Is there a gap in a qubit chain with the moves 0101 ↔ 1100, 0111 ↔ 1011 and 1101 ↔ 1110?

Each site of an infinite chain has the states |0⟩, |1⟩, and H = Σhᵢ, where hᵢ acts on 4 consecutive sites as P₁ + 2P₂ + P₃ + P₄, with orthogonal projectors on
P₁: |0101⟩ − |1100⟩
P₂: 3|0111⟩ − 2|1011⟩
P₃: 2|1101⟩ − |1110⟩
P₄: |0001⟩
Bound Δ, the infimum of the positive spectrum over all finite defects and domain walls between zero-energy states.

All bounds are rounded outwards (lower ones down, upper ones up). The percentage width comes from the printed bounds, as does the percentage after “at least”, which is rounded down.

The moves conserve the count N(1). Up to period 3, the repeating patterns on which no term acts are 0, 1 and 001.

Upper bounds. H maps a finite defect in such patterns only to other shapes and positions of it, and any positive level among these is at least Δ (z is the Bloch phase per step, tried at ±1). A search of hundreds of defects for low levels gave these examples:
- …000 11 000… and …000 101 000… form a closed class, which stays in place. On it 2H = [[3,−1], [−1,3]]. Here the lowest level is 1.
- …111 0 111… only hops, in steps of 1. On it 65H = 195 − 86z − 86z⁻¹. At z = 1 this is 23/65.
- …001001 1 000… and …100100 0101 000… form a closed class, which stays in place. On it 2H = [[1,−1], [−1,3]]. Here the lowest level is (2 − √2)/2 ≤ 0.2929.
- …111 01110101 000… reaches more than 1000 shapes. Keeping 3, 10, 40, 200, 1000 of them, always adding the narrowest neighbour (widths up to 8, 8, 8, 9, 12), and minimizing ⟨H²⟩/⟨H⟩, which ignores zero modes, gives Δ ≤ 3.26, 0.326, 0.177, 0.148, 0.137.

On 5 sites, h₁+h₂ splits the strings on which it acts into connected classes. Those with the lowest nonzero levels are:
00111 01011 11001: [[36,−24,0], [−24,29,−13], [0,−13,13]]/26, characteristic polynomial x(13x² − 39x + 22), eigenvalues 0, (39 − √377)/26, (39 + √377)/26
01101 01110 10110: [[52,−26,0], [−26,103,−60], [0,−60,40]]/65, characteristic polynomial x(65x² − 195x + 112), eigenvalues 0, 0.774, 2.23
01111 10111 11011 11101 11110: [[90,−60,0,0,0], [−60,130,−60,0,0], [0,−60,92,−26,0], [0,0,−26,65,−26], [0,0,0,−26,13]]/65, characteristic polynomial x(4225x⁴ − 25350x³ + 48569x² − 34556x + 7012), eigenvalues 0, 0.334, 1.03, 1.58, 3.06
10101 11010 11100: [[5,0,−5], [0,8,−4], [−5,−4,7]]/10, characteristic polynomial x(10x² − 20x + 9), eigenvalues 0, (10 − √10)/10, (10 + √10)/10

On 7 sites, h₁+h₂+h₃+h₄ has these lowest classes:
the 34 strings connected to 0001111: eigenvalues 0.000960, 0.114, 0.157, 0.221, …
0010101 0011010 0011100 0100101 0101100 0110001 1100100: [[130,0,−65,0,0,−65,0], [0,104,−52,0,0,0,0], [−65,−52,271,0,−120,0,0], [0,0,0,65,−65,0,0], [0,0,−120,−65,210,0,−65], [−65,0,0,0,0,195,0], [0,0,0,0,−65,0,65]]/130, characteristic polynomial (2x − 1)(520x⁶ − 3900x⁵ + 10694x⁴ − 13405x³ + 7688x² − 1668x + 32), eigenvalues 0.0212, 1/2, 0.505, 0.757, …
the 21 strings connected to 0011111: eigenvalues 0.0897, 0.213, 0.335, 0.496, …
0101010 0110100 0111000 1001010 1011000 1100010: [[130,0,−65,0,0,−65], [0,104,−52,0,0,0], [−65,−52,271,0,−120,0], [0,0,0,65,−65,0], [0,0,−120,−65,145,0], [−65,0,0,0,0,195]]/130, characteristic polynomial 260x⁶ − 1820x⁵ + 4647x⁴ − 5439x³ + 2960x² − 628x + 16, eigenvalues 0.0293, 0.505, 0.754, 1.09, …
0111111 1011111 1101111 1110111 1111011 1111101 1111110: [[90,−60,0,0,0,0,0], [−60,130,−60,0,0,0,0], [0,−60,182,−86,0,0,0], [0,0,−86,195,−86,0,0], [0,0,0,−86,105,−26,0], [0,0,0,0,−26,65,−26], [0,0,0,0,0,−26,13]]/65, eigenvalues 0.000870, 0.336, 0.686, 1.24, …

Lower bounds. Let εₘ be the least nonzero level of m consecutive terms with open ends. Terms more than 3 apart commute, so their products are ≥ 0, and ‖h‖ ≤ 2. Squaring the block and adding its translates, as Knabe did, then gives Δ ≥ (mεₘ − 3² × 2)/(m − 3), which no length below makes positive. More flexibly, a semidefinite program makes Σᵢⱼhᵢhⱼ/(m − |i − j|) − γΣhᵢ/m + Y⊗1 − 1⊗Y ≥ 0 on the block, where Y acts on the excited states of m − 1 terms, within each class of strings that they connect. Over all translates Y cancels and only distant products are missing, so H² ≥ γH and Δ ≥ γ.
m | largest matrix | εₘ ≥ | in the class of | unknowns in Y | γ | seconds
4 | 34 | 0.000869 | 0111111 | 176 | fails (≈ −0.94) | 0.1
5 | 59 | 0.000951 | 01111111 | 953 | fails (≈ −0.095) | 0.8
6 | 123 | 0.000981 | 011111111 | 3978 | 0.103 | 22
7 | 236 | 0.000992 | 0111111111 | – | not run | 0.2

What mattered at m = 6. Each version of that inequality is limited by a worst block state (uncertified), whose products at distance 0, 1, … add up to about the best γ, in units of its energy. With Y = 0 it has 3, 3, 27, 24, 15, 28% of its energy on successive terms, whereas Y forces equal shares.
version | % of its energy in the leading parts of h | products by distance | γ
Y = 0 | P₁: 41, P₄: 35, P₂: 21, P₃: 3 | 1.207, −0.137, −1.097, −0.510, 0.027, 0.001 | none
no products beyond distance 3 | P₁: 43, P₄: 27, P₂: 21, P₃: 9 | 1.215, −0.145, −0.941, −0.310 | none
full | P₁: 54, P₄: 18, P₃: 16, P₂: 12 | 1.118, −0.090, −0.625, −0.385, 0.054, 0.031 | 0.103

So 0.103 ≤ Δ ≤ 0.137, a width of 25% of the upper bound. The level ε₇ ≤ 0.000993, with 1, 2, 5, 14, 39, 12, 27% of its energy on successive terms, lies at least 99% below Δ: the ends put it inside the bulk gap.